Quenched free energy of a disordered three-state Potts chain in fields

Each site of an infinite chain has one of three colours. A step adds a site, with weight u, v or w for its colour, times x if it repeats the last one. Steps are independently of type A with (u, v) = (1, 5) or B with (u, v) = (5, 1), with probabilities 4/5 and 1/5, and x = 3 and w = 1 throughout. Bound γ = lim ⟨ln Z⟩/N = −βf per step.

Bounds are rounded outwards (lower ones down, upper ones up), as are the least and greatest ratios below. Gaps come from the printed numbers.

The state is the last colour. From the old state (row) to the new (column), the transfer matrices are A = [3 5 1; 1 15 1; 1 5 3] and B = [15 1 1; 5 3 1; 5 1 3].

By Jensen, averaging Z itself bounds γ from above: (4/5)A + (1/5)B = [27 21 5; 9 63 5; 9 21 15]/5 has the characteristic polynomial 25λ³ − 525λ² + 2712λ − 3780 and top eigenvalue 14.0410, so γ ≤ 2.6420. Multiplying each type's matrix by some c > 0 only adds ⟨ln c⟩ to γ, but can improve this annealed bound (Morita). Annealing shifts the types' frequencies to 0.892 and 0.108, and c = (3, 5) counters that. It gives [111 65 17; 37 195 17; 37 65 51]/5, with eigenvalue 45.4004, and subtracting (4/5) ln 3 + (1/5) ln 5 leaves γ ≤ 2.6148. Such weights on runs of 2, 3 and 4 steps give 2.60748, 2.606996 and 2.6069552. From below, ln Z is convex in the entries' logarithms, so each entry may be replaced by its geometric mean: [4.13919 3.62390 1; 1.37973 10.8717 1; 1.37973 3.62390 3] has eigenvalue 12.0645, and γ ≥ 2.4902.

End the product of matrices with the column e = (1, 2, 1), which doesn't change γ. A step M after the k steps W multiplies Z by a weighted mean of the ratios of WMe's components to We's, whatever came earlier. So the mean logarithms of the least and greatest ratio bound γ.
k = 0: Ae = (14, 32, 14): 14 to 16; Be = (18, 12, 10): 6 to 18. So (4/5) ln 14 + (1/5) ln 6 ≤ γ ≤ (4/5) ln 16 + (1/5) ln 18, or 2.469 ≤ γ ≤ 2.797.
k = 1: AAe = (216, 508, 216): 108/7 to 127/8; ABe = (124, 208, 108): 13/2 to 62/7; BAe = (256, 180, 144): 128/9 to 15; BBe = (292, 136, 132): 34/3 to 146/9. So (16/25) ln(108/7) + (4/25) ln(13/2) + (4/25) ln(128/9) + (1/25) ln(34/3) ≤ γ ≤ (16/25) ln(127/8) + (4/25) ln(62/7) + (4/25) ln 15 + (1/25) ln(146/9), or 2.572 ≤ γ ≤ 2.664.
k = 2: AAAe = (3404, 8052, 3404): 851/54 to 15.851; AABe = (1520, 3352, 1488): 838/127 to 190/27; ABAe = (1812, 3100, 1588): 453/31 to 775/52; ABBe = (1688, 2464, 1368): 154/13 to 422/31; BAAe = (3964, 2820, 2236): 991/64 to 47/3; BABe = (2176, 1352, 1152): 338/45 to 17/2; BBAe = (4164, 1964, 1892): 1041/73 to 491/34; BBBe = (4648, 2000, 1992): 250/17 to 1162/73. The unrounded ratios give 2.597 ≤ γ ≤ 2.623.
k = 3: AAAAe = (53876, 127588, 53876): 15.827 to 15.846; AAABe = (22808, 53288, 22744): 6.617 to 6.701; AABAe = (22524, 49900, 22076): 14.818 to 14.887; AABBe = (18752, 40016, 18112): 11.937 to 1172/95; ABAAe = (28228, 48500, 24772): 15.578 to 485/31; ABABe = (14440, 23608, 12392): 7.615 to 7.970; ABBAe = (24204, 35516, 19660): 14.338 to 14.414; ABBBe = (25936, 36640, 20624): 1145/77 to 15.365; BAAAe = (62516, 44580, 35284): 15.770 to 743/47; BAABe = (27640, 19144, 15416): 6.788 to 6.973; BABAe = (31868, 19948, 16924): 14.645 to 14.755; BABBe = (29152, 17200, 15008): 12.721 to 911/68; BBAAe = (64516, 30516, 29348): 15.493 to 15.538; BBABe = (35144, 16088, 15688): 8.191 to 8.440; BBBAe = (66316, 28604, 28460): 14.267 to 14.302; BBBBe = (73712, 31232, 31216): 15.616 to 15.859. The unrounded ratios give 2.6043 ≤ γ ≤ 2.6111.

Gaps are relative to the plain annealed bound's excess over the last row's midpoint, 0.0350.
k | sequences | γ ≥ | γ ≤ | gap | time
3 | 16 | 2.6043 | 2.6111 | 19% | <0.01 s
4 | 32 | 2.6062 | 2.6081 | 5.4% | <0.01 s
5 | 64 | 2.60675 | 2.60726 | 1.5% | <0.01 s
6 | 128 | 2.60689 | 2.60704 | 0.43% | <0.01 s
7 | 256 | 2.606936 | 2.606975 | 0.11% | <0.01 s
8 | 512 | 2.606947 | 2.606958 | 0.031% | <0.01 s
10 | 2,048 | 2.60695116 | 2.60695194 | 0.0022% | 0.02 s

The periodic chain AABAA grows at 2.5728 per step, below γ. Long pure stretches, with eigenvalues (19 + √161)/2 and (19 + √161)/2, give 2.7628, above γ.